Ising network of six spins with a mode that reaches three spins

With Pauli matrices X, Y, Z, and no cut-off on the quanta, whose energy is the unit,
H = h + a†a + gV(a + a†), g = 0.5,
h = X₁ + X₂ + X₃ + X₄ + X₅ + X₆ − 0.25(Z₁Z₂ + Z₂Z₃ + Z₂Z₅ + Z₂Z₆ + Z₃Z₄ + Z₅Z₆),
V = Z₁ + Z₄ + Z₅.
Enclose the lowest energy E.

Bounds are rounded outwards (lower ones down, upper ones up). Gaps come from the printed numbers.

h has the lowest level −6.100. With |A|² = A†A, dropping |a + gV|² leaves h − 0.25V² ≥ −7.118, where
V² = 3 + 2(Z₁Z₄ + Z₁Z₅ + Z₄Z₅).
The bound ignores the commutators
C = [h, V] = −2i(Y₁ + Y₄ + Y₅),
D = [V, C] = −4(X₁ + X₄ + X₅),
C†C = 12 + 8(Y₁Y₄ + Y₁Y₅ + Y₄Y₅).

Eigenstates have ⟨[H, Va]⟩ = ⟨(C − V)a − gV²⟩ = 0. Adding cg times this and its adjoint turns the square into |a + g(1 − c)V − gcC|², and leaves h − g²[(1 + c²)V² − c(1 − c)D + c²C†C]. Its lowest level, a lower bound on E for any c, is at least −6.854 at c = 0.15, −6.823 at 0.2, −6.821 at 0.25, −6.847 at 0.3 and −7.154 at 0.4 (near the best of eleven values tried, 10 ms in all). For c = 0.25 the operator is
h − 0.265625V² + 0.046875D − 0.015625C†C = −0.984375 + 0.8125(X₁ + X₄ + X₅) + X₂ + X₃ + X₆ − 0.25(Z₁Z₂ + Z₂Z₃ + Z₂Z₅ + Z₂Z₆ + Z₃Z₄ + Z₅Z₆) − 0.125(Y₁Y₄ + Y₁Y₅ + Y₄Y₅) − 0.53125(Z₁Z₄ + Z₁Z₅ + Z₄Z₅).

The adiabatic bound works with the coordinate q = (a + a†)/2 instead. The zero-point energy of an oscillator of frequency κ gives a†a ≥ (1 − κ²)q² − (1 − κ)/2, and what is left can be minimized at each q. The lowest level of h + qV is concave in q, so it lies above its chords, and its slope is at most 3 in size. At q = 0, ±0.25, …, ±1.75 it is at least −6.101, −6.204, −6.49, −6.913, −7.429, −8.007, −8.627, −9.275. With κ = 0.2 the worst piece is −5.117 − 2.312q + 0.96q² − 0.4, at q ≈ 1.204, so E ≥ −6.910. A finer and wider grid gives −6.905 at κ = 0.15, and a coherent state at q = 1.1875 gives E ≤ −6.447.

Ritz gives −6.367 with 1 quantum, −6.485 with 2, −6.588 with 4 and −6.61378 with 8. From below, E ≥ x if every 64×64 pivot Fₙ = h + n − x − (n + 1)g²VFₙ₊₁⁻¹V is positive, where a completed square shows Fₙ ≥ n/2 for large n. With that and Ritz at 22 quanta, E is in [−6.6139703, −6.6139702] (80 ms). Relative to the shift from h's level (≈ 0.514) the gaps are 98% (square), 40% (commutator) and 57% (adiabatic).

uncertified means | h | V² | D | C†C
lowest level at c = 0 | −5.82 | 5.20 | 10.55 | 6.42
at c = 0.25 | −5.66 | 5.76 | 9.81 | 6.00
Ritz state, with ⟨a†a⟩ ≈ 0.85 | −5.41 | 5.62 | 8.86 | 11.55

As g varies, with the lower bounds on the left:
g | square | commutator (c) | adiabatic (κ) | E | coherent state
0.125 | −6.150 | −6.129 (0.2) | −6.131 (0.94) | [−6.118, −6.117] | −6.100
0.25 | −6.307 | −6.223 (0.25) | −6.226 (0.75) | [−6.176, −6.175] | −6.100
0.375 | −6.606 | −6.417 (0.25) | −6.412 (0.45) | [−6.302, −6.301] | −6.100
0.5 | −7.118 | −6.821 (0.25) | −6.905 (0.15) | [−6.614, −6.613] | −6.447
0.75 | −9.147 | −8.918 (0.1) | −9.250 (0.05) | [−8.783, −8.782] | −8.760
1 | −12.706 | −12.591 (0.05) | −13.014 (0.05) | [−12.524, −12.523] | −12.515